A ground-state bootstrap for the Kitaev chain in a field

Each cell n ∈ ℤ has two spins ½, with Pauli matrices (Xₙ, Yₙ, Zₙ) and (X′ₙ, Y′ₙ, Z′ₙ), and

H = Σₙ [−XₙX′ₙ − Y′ₙYₙ₊₁ − Zₙ − Z′ₙ].

Without a trial state, bound ⟨XₙX′ₙ⟩ and the energy per cell, e, in every translation-invariant ground state.

Bounds are rounded outwards (lower ones down, upper ones up). Widths and percentages come from the printed bounds.

A ground state is stationary and no local operator A can lower its energy, so ⟨[H, A]⟩ = 0 and ⟨A†[H, A]⟩ ≥ 0. For example,

[H, Xₙ] = 2i(−Yₙ + Y′ₙ₋₁Zₙ),
[H, Zₙ] = 2i(−Y′ₙ₋₁Xₙ + YₙX′ₙ),
[H, X′ₙ] = 2i(−Y′ₙ + Z′ₙYₙ₊₁),
[H, Z′ₙ] = 2i(XₙY′ₙ − X′ₙYₙ₊₁).

A semidefinite program over locally translation-invariant density matrices on four spins (ordered 1, 1′, 2, …) gives only ⟨XₙX′ₙ⟩ ≥ −1. Each line adds one equation, or the real part of one inequality, rescaled and with its strings translated to the origin. It was picked for its gain and brevity, from up to 12 violated ones tried at that step. Its value at the previous optimum and the program's new bound follow.
- A = 2Z′₁ − 2iX₁Y′₁ + Y₁Y′₁: ⟨7Z₁ + 5Z′₁ + 10X₁X′₁ − 2Y₁Y′₁ − 4Z₁Z′₁ + 8Y′₁Y₂ − 2Y₁Z′₁Y₂⟩ ≥ 12 (was −10.00), and now ⟨XₙX′ₙ⟩ ≥ −0.173.
- A = Y′₁X₂ + iY′₁Y₂ + 2iZ′₁Z₂: ⟨2Z₁ + 4Z′₁ + 11X₁X′₁ + 2X′₁X₂ − Y′₁Y₂ − 2Z′₁Z₂ − 4X₁X₂ − 4X′₁X′₂ − 2X₁X′₁Z₂ + 2X′₁Z₂X′₂⟩ ≥ 2 (was −3.19), and now ⟨XₙX′ₙ⟩ ≥ −0.149.
- A = 2X₂ + 2iY₂ + X′₁Z₂: ⟨8Z₁ − Z′₁ + 5X₁X′₁ − 2X′₁X₂ + 2Y′₁Y₂ + 4X′₁X′₂ − 2X′₁Z₂X′₂⟩ ≥ 8 (was 2.97), and now ⟨XₙX′ₙ⟩ ≥ 0.007.
- A = X′₁ + 2iY′₁ − X₁Z′₁: ⟨Z₁ + 6Z′₁ + 6X₁X′₁ + Y₁Y′₁ + 3Y′₁Y₂ − Y′₁Z₂Y′₂⟩ ≥ 8 (was 6.66), and now ⟨XₙX′ₙ⟩ ≥ 0.068.

Starting afresh from ⟨XₙX′ₙ⟩ ≤ 1:
- A = 2X₁ + 2iY₁ + iZ₁Y′₁: ⟨8Z₁ − Z′₁ + 2X₁X′₁ − 2Y₁Y′₁ + 5Y′₁Y₂ + 4Y′₁Y′₂ − 2Y′₁Z₂Y′₂⟩ ≥ 8 (was 2.00), and now ⟨XₙX′ₙ⟩ ≤ 0.774.
- A = 2X′₁ + 2iY′₁ + iY₁Z′₁: ⟨Z₁ − 8Z′₁ − 2X₁X′₁ + 2Y₁Y′₁ − 5Y′₁Y₂ − 4Y₁Y₂ + 2Y₁Z′₁Y₂⟩ ≤ −8 (was −1.13), and now ⟨XₙX′ₙ⟩ ≤ 0.717.
- A = X₁Y′₁: ⟨Z′₁ − X₁X′₁ + Y₁Y′₁ − Y′₁Z₂Y′₂⟩ = 0 (was −0.82), and now ⟨XₙX′ₙ⟩ ≤ 0.540.
- A = X′₁Z₂Y′₂: ⟨X′₁Z₂X′₂ − Y′₁Z₂Y′₂⟩ = 0 (was 0.57), and now ⟨XₙX′ₙ⟩ ≤ 0.532.

Starting afresh from e ≤ 2.450:
- A = X₁X′₁ + 2iX₁Y′₁ − 2Y₁Y′₁: ⟨13Z₁ + 13Z′₁ + 4X₁X′₁ − 12Z₁Z′₁ + 6Y′₁Y₂ − 4Y′₁Y₂Z′₂⟩ ≥ 12 (was −36.64), and now e ≤ 0.199.
- A = X′₁ + 2iY′₁ + iZ₁Y′₁: ⟨Z₁ − 3Z′₁ − 2X₁X′₁ − 2Z₁Z′₁ − Y′₁Y₂⟩ ≤ −2 (was 5.11), and now e ≤ 0.030.
- A = 2X₁ + 2iY₁ + iY₁Z′₁: ⟨9Z₁ − 4Z′₁ + 4X₁X′₁ + 4Z₁Z′₁ + 5Y′₁Y₂⟩ ≥ 8 (was −16.93), and now e ≤ −1.374.

The state may be averaged over complex conjugation and over the Pauli strings that commute with H, which settles many equations. With the remaining ones that fit the window (for single strings A within it), and the inequalities of all A on k adjacent spins, the bounds are as follows. Widths are those of e, relative to the estimate |e| ≈ 2.43201 from the trial state below.

spins | k | equations | ⟨XₙX′ₙ⟩ | e | width / |e| | time
3 | 1 | 4 | 0.163 to 0.633 | −2.542 to −1.999 | 22% | 0.06 s
4 | 2 | 12 | 0.333 to 0.454 | −2.450 to −2.264 | 7.6% | 0.1 s
5 | 3 | 64 | 0.3779 to 0.3854 | −2.43353 to −2.4305 | 0.12% | 1 s
6 | 3 | 240 | 0.3779 to 0.3854 | −2.43353 to −2.4305 | 0.12% | 13 s

A matrix-product state of bond dimension 16 has ⟨XₙX′ₙ⟩ = 0.3814 and proves e ≤ −2.43201. On five spins:

conditions | ⟨XₙX′ₙ⟩
equations only | −0.911 to 0.911
equations, k = 1 | 0.181 to 0.580
equations, k = 2 | 0.339 to 0.429
equations, k = 3 | 0.3779 to 0.3854
e ≤ −2.43201 only | 0.350 to 0.421
equations, k = 3, e ≤ −2.43201 | 0.3804 to 0.3854

The interval from commutators, of width 0.0075, is 9.5 times narrower than the one from the trial energy, of width 0.071. On five spins positivity alone gives e ≥ −2.43389, and commutators raise that to −2.43353, closing about 19% of its gap to −2.43201. Without a trial state, the best bounds are 0.3779 ≤ ⟨XₙX′ₙ⟩ ≤ 0.3854 and −2.43353 ≤ e ≤ −2.4305. They come from the first table's row for six spins. The programs' certificates are not printed.